Levels of the one-dimensional well e^(−x²) − 0.5e^(−4x²), from integrals of the potential

On the whole line, H = −d²/dx² − g v(x), with v = e^(−x²) − 0.5e^(−4x²). Write its levels as −κ², with κ₁ > κ₂ > …. Bound κ₁ for g = 0.4, 1.2, 2.9, 5, 10 and 25, using only integrals of v and its derivatives. Relative errors are in brackets.

Bounds are rounded outwards (lower ones down, upper ones up). Percentages come from the printed numbers.

The Faddeev–Zakharov trace identities say that Σκ = I₁ + m₀, Σκ³ = I₃ − 3m₂, Σκ⁵ = I₅ + 5m₄ and Σκ⁷ = I₇ − 7m₆. The I are the Korteweg–de Vries integrals below, and mₙ = −∫₀^∞ kⁿ ln|t(k)| dk/π, where t is the transmission amplitude. Since |t| ≤ 1, the mₙ are moments of a positive measure, and dropping them gives bounds that alternate in direction.

Here v′ = 4x e^(−4x²) − 2x e^(−x²) and v″ = (4x² − 2)e^(−x²) + (4 − 32x²)e^(−4x²). Over the whole line, and enclosed in interval arithmetic,
∫v = 3√π/4 ≈ 1.3293404
∫v² = (45√2 − 16√5)√π/80 ≈ 0.6173129
∫v³ = (4 − 4√6 + 5√3)√π/16 ≈ 0.3170804
∫v⁴ = 33√π/64 − 2√7 √π/7 − √13 √π/26 + 3√10 √π/20 ≈ 0.1690259
∫v′² = (75√2 − 32√5)√π/100 ≈ 0.6117065
∫vv′² = (16 − 9√6 + 6√3)√π/36 ≈ 0.21401874
∫v″² = 4.5√2 √π − 1.536√5 √π ≈ 5.192157

I₁ = (1/4)∫gv ≈ 0.3323351g
I₃ = (3/16)∫g²v² ≈ 0.1157462g²
I₅ = (5/32)∫(g³v³ − g²v′²/2) ≈ 0.04954381g³ − 0.04778957g²
I₇ = (35/256)∫(g⁴v⁴ − 2g³vv′² + g²v″²/5) ≈ 0.02310901g⁴ − 0.05852075g³ + 0.1419730g²

For g ≤ 2.9 there is exactly one level: I₁ > 0 requires one, a wall at x = 0 removes at most one, and a validated node count finds none on either side of it. So κ₁ lies above I₁ and I₅^(1/5) (if I₅ > 0), and below I₃^(1/3) and I₇^(1/7). Cauchy–Schwarz does better: m₂² ≤ m₀m₄ raises the lower bound, and m₄² ≤ m₂m₆ lowers the upper one. Errors are measured from the middle of the node count's interval.
- g = 0.4: the four integrals are about 0.132934, 0.0185194, −0.00447553 and 0.0195619. So κ₁ is above 0.132 (40%), and below 0.265 (20%) and 0.571 (159%). Cauchy–Schwarz leaves 0.158 (28%) to 0.258 (17%), and node counting gives 0.2207 < κ₁ < 0.2208.
- g = 1.2: the four integrals are about 0.398802, 0.166675, 0.0167947 and 0.151236. So κ₁ is above 0.398 (25%) and 0.441 (17%), and below 0.551 (3.9%) and 0.764 (44%). Cauchy–Schwarz leaves 0.493 (7.0%) to 0.544 (2.6%), and node counting gives 0.5302 < κ₁ < 0.5303.
- g = 2.9: the four integrals are about 0.963772, 0.973426, 0.806414 and 1.40119. So κ₁ is above 0.963 (1.9%) and 0.957 (2.5%), and below 0.9911 (0.97%) and 1.050 (7.0%). Cauchy–Schwarz leaves 0.9763 (0.54%) to 0.9837 (0.22%), and node counting gives 0.98158 < κ₁ < 0.98159.

With any number of levels, κ₁³ ≤ I₃, κ₁⁷ ≤ I₇ and κ₁² ≥ I₅/I₃. If κ₁³ has to exceed I₃/2, then κ₁⁵ + (I₃ − κ₁³)^(5/3) ≥ I₅ is stronger.
- g = 5: the four integrals are about 1.66168, 2.89366, 4.99824 and 10.6774. So κ₁ is below 1.426 (2.7%) and 1.403 (1.0%), and above 1.314 (5.4%) and 1.371 (1.3%). As I₁ exceeds the best upper bound, there are at least two levels. Node counting gives 1.3885 < κ₁ < 1.3886, and numerically κ ≈ 1.3886 and 0.48597, whose cubes make up 96% of I₃.
- g = 10: the four integrals are about 3.32335, 11.5746, 44.7649 and 186.767. So κ₁ is below 2.27 (8.2%) and 2.111 (0.58%), and above 1.96 (6.6%) and 2.09788 (0.047%). As I₁ exceeds the best upper bound, there are at least two levels. Node counting gives 2.098866 < κ₁ < 2.098867, and numerically κ ≈ 2.099 and 1.323, whose cubes make up 99.9% of I₃.
- g = 25: the four integrals are about 8.30838, 72.3414, 744.254 and 8201.30. So κ₁ is below 4.17 (19%) and 3.63 (3.7%), and above 3.20 (8.6%). As I₁ exceeds twice the best upper bound, there are at least three levels. Node counting gives 3.501 < κ₁ < 3.502, and numerically κ ≈ 3.501, 2.896, 1.711 and 0.3758, whose cubes make up 99.9% of I₃.